Three bosons around a charge 18 in a plasma of screening length 5/18

In atomic units and in the continuum, three bosons around a fixed nucleus have H = Σ (pᵢ²/2 − 18y(rᵢ)) + Σ y(rᵢⱼ), with y = e^(−3.6r)/r and three pairs. Bound the lowest energy E.

Final and intermediate bounds are rounded outwards (lower ones down, upper ones up). Gaps come from the printed bounds.

1. Hulthén's potential. The s levels of Hulthén's −18δ/(e^(δr) − 1) are −(18/k − kδ/2)₊²/2, for k = 1, 2, …. The same formula with k > ℓ bounds the others, as lowering the centrifugal 1/r² to δ²/(4 sinh²(δr/2)) keeps it solvable. With δ = 3.6 that potential lies below −18y, so without repulsion E ≥ −3·16.2²/2 = −393.66.
δ = 7.2 fits better: with x = 3.6r, y exceeds δ/(e^(δr) − 1) by 3.6e^(−x)(1/x − 1/sinh x) ≤ 3.6x·e^(−x)/6 < 3.6/16. That costs at most 4.05 a particle, and E ≥ −3·(14.4²/2 + 4.05) = −323.19.

2. Bazley's projection. That potential's ground state is (e^(−14.4r) − e^(−21.6r))/r, at −103.68, and everything else lies at least 102.06 higher. In it
⟨e^(3.6r)⟩ = (1/25.2 − 2/32.4 + 1/39.6)/(1/28.8 − 2/36 + 1/43.2) ≤ 1.386,
⟨r·e^(3.6r)⟩ = (1/25.2² − 2/32.4² + 1/39.6²)/(1/28.8 − 2/36 + 1/43.2) ≤ 0.1328.
As 1/y(r₁₂) ≤ (r₁ + r₂)e^(3.6(r₁ + r₂)), Cauchy–Schwarz makes y(r₁₂) at least 1/(2·1.386·0.1328) ≥ 2.716 times the projector on two such orbitals. With n particles in the orbital, the extra energy is at least 3·2.716 (n = 3), 2.716 + 102.06 (n = 2), 2·102.06 (n = 1) or 3·102.06 (n = 0). So E ≥ −323.19 + 3·2.716 ≥ −315.05.

3. Trial states. In e^(−18r), ⟨y(r)⟩ = 4·18³/39.6² ≥ 14.8760. The distance u = r₁₂ has the density (2916u² + 104976u³ + 1259712u⁴)e^(−36u), so ⟨y(r₁₂)⟩ = 18³/(2·39.6²) + 2·18⁴/39.6³ + 4·18⁵/39.6⁴ ≤ 8.3140. Hence E ≤ 3·(18²/2 − 18·14.8760) + 3·8.3140 ≤ −292.36.
In e^(−17r), ⟨y(r)⟩ = 4·17³/37.6² ≥ 13.9005 and ⟨y(r₁₂)⟩ = 17³/(2·37.6²) + 2·17⁴/37.6³ + 4·17⁵/37.6⁴ ≤ 7.7216. Hence E ≤ 3·(17²/2 − 18·13.9005) + 3·7.7216 ≤ −293.96.

Result: −315.05 ≤ E ≤ −293.96. Relative to the trial state's total binding, 293.96, the gaps are 33.9% (δ = 3.6), 9.9% (δ = 7.2) and 7.2% (Bazley). With one particle fewer the energy is at least −2·(103.68 + 4.05) + 2.716 ≥ −212.75, so the last one is bound by at least 81.21.

Second case. Three bosons around a fixed nucleus have H = Σ (pᵢ²/2 − 18y(rᵢ)) + Σ y(rᵢⱼ), with y = e^(−6.3r)/r and three pairs.

1. Hulthén's potential. With δ = 6.3 that potential lies below −18y, so without repulsion E ≥ −3·14.85²/2 ≥ −330.79.
δ = 12.6 fits better: with x = 6.3r, y exceeds δ/(e^(δr) − 1) by 6.3e^(−x)(1/x − 1/sinh x) ≤ 6.3x·e^(−x)/6 < 6.3/16. That costs at most 7.088 a particle, and E ≥ −3·(11.7²/2 + 7.088) ≥ −226.60.

2. Bazley's projection. That potential's ground state is (e^(−11.7r) − e^(−24.3r))/r, at −68.445, and everything else lies at least 68.445 higher. In it
⟨e^(6.3r)⟩ = (1/17.1 − 2/29.7 + 1/42.3)/(1/23.4 − 2/36 + 1/48.6) ≤ 1.906,
⟨r·e^(6.3r)⟩ = (1/17.1² − 2/29.7² + 1/42.3²)/(1/23.4 − 2/36 + 1/48.6) ≤ 0.2207.
As 1/y(r₁₂) ≤ (r₁ + r₂)e^(6.3(r₁ + r₂)), Cauchy–Schwarz makes y(r₁₂) at least 1/(2·1.906·0.2207) ≥ 1.188 times the projector on two such orbitals. With n particles in the orbital, the extra energy is at least 3·1.188 (n = 3), 1.188 + 68.445 (n = 2), 2·68.445 (n = 1) or 3·68.445 (n = 0). So E ≥ −226.60 + 3·1.188 ≥ −223.04.

3. Trial states. In e^(−18r), ⟨y(r)⟩ = 4·18³/42.3² ≥ 13.0375. The distance u = r₁₂ has the density (2916u² + 104976u³ + 1259712u⁴)e^(−36u), so ⟨y(r₁₂)⟩ = 18³/(2·42.3²) + 2·18⁴/42.3³ + 4·18⁵/42.3⁴ ≤ 6.7645. Hence E ≤ 3·(18²/2 − 18·13.0375) + 3·6.7645 ≤ −197.73.
In e^(−16.2r), ⟨y(r)⟩ = 4·16.2³/38.7² ≥ 11.3548 and ⟨y(r₁₂)⟩ = 16.2³/(2·38.7²) + 2·16.2⁴/38.7³ + 4·16.2⁵/38.7⁴ ≤ 5.7857. Hence E ≤ 3·(16.2²/2 − 18·11.3548) + 3·5.7857 ≤ −202.14.

Result: −223.04 ≤ E ≤ −202.14. Relative to the trial state's total binding, 202.14, the gaps are 63.6% (δ = 6.3), 12.1% (δ = 12.6) and 10.3% (Bazley). With one particle fewer the energy is at least −2·(68.445 + 7.088) + 1.188 ≥ −149.88, so the last one is bound by at least 52.26.

Third case. Three bosons around a fixed nucleus have H = Σ (pᵢ²/2 − 18y(rᵢ)) + Σ y(rᵢⱼ), with y = e^(−9r)/r and three pairs.

1. Hulthén's potential. With δ = 9 that potential lies below −18y, so without repulsion E ≥ −3·13.5²/2 = −2187/8 ≥ −273.38.
δ = 18 fits better: with x = 9r, y exceeds δ/(e^(δr) − 1) by 9e^(−x)(1/x − 1/sinh x) ≤ 9x·e^(−x)/6 < 9/16. That costs at most 10.125 a particle, and E ≥ −3·(9²/2 + 10.125) = −1215/8 ≥ −151.88.

2. Bazley's projection. That potential's ground state is (e^(−9r) − e^(−27r))/r, at −40.5, and everything else lies at least 40.5 higher. In it
⟨e^(9r)⟩ = (1/9 − 2/27 + 1/45)/(1/18 − 2/36 + 1/54) = 3.2,
⟨r·e^(9r)⟩ = (1/9² − 2/27² + 1/45²)/(1/18 − 2/36 + 1/54) ≤ 0.5452.
As 1/y(r₁₂) ≤ (r₁ + r₂)e^(9(r₁ + r₂)), Cauchy–Schwarz makes y(r₁₂) at least 1/(2·3.2·0.5452) ≥ 0.2865 times the projector on two such orbitals. With n particles in the orbital, the extra energy is at least 3·0.2865 (n = 3), 0.2865 + 40.5 (n = 2), 2·40.5 (n = 1) or 3·40.5 (n = 0). So E ≥ −151.88 + 3·0.2865 ≥ −151.03.

3. Trial states. In e^(−18r), ⟨y(r)⟩ = 4·18³/45² = 11.52. The distance u = r₁₂ has the density (2916u² + 104976u³ + 1259712u⁴)e^(−36u), so ⟨y(r₁₂)⟩ = 18³/(2·45²) + 2·18⁴/45³ + 4·18⁵/45⁴ = 5.5872. Hence E ≤ 3·(18²/2 − 18·11.52) + 3·5.5872 ≤ −119.31.
In e^(−15r), ⟨y(r)⟩ = 4·15³/39² ≥ 8.87573 and ⟨y(r₁₂)⟩ = 15³/(2·39²) + 2·15⁴/39³ + 4·15⁵/39⁴ ≤ 4.1294. Hence E ≤ 3·(15²/2 − 18·8.87573) + 3·4.1294 ≤ −129.40.

Result: −151.03 ≤ E ≤ −129.40. Relative to the trial state's total binding, 129.40, the gaps are 111% (δ = 9), 17.4% (δ = 18) and 16.7% (Bazley). With one particle fewer the energy is at least −2·(40.5 + 10.125) + 0.2865 ≥ −100.97, so the last one is bound by at least 28.43.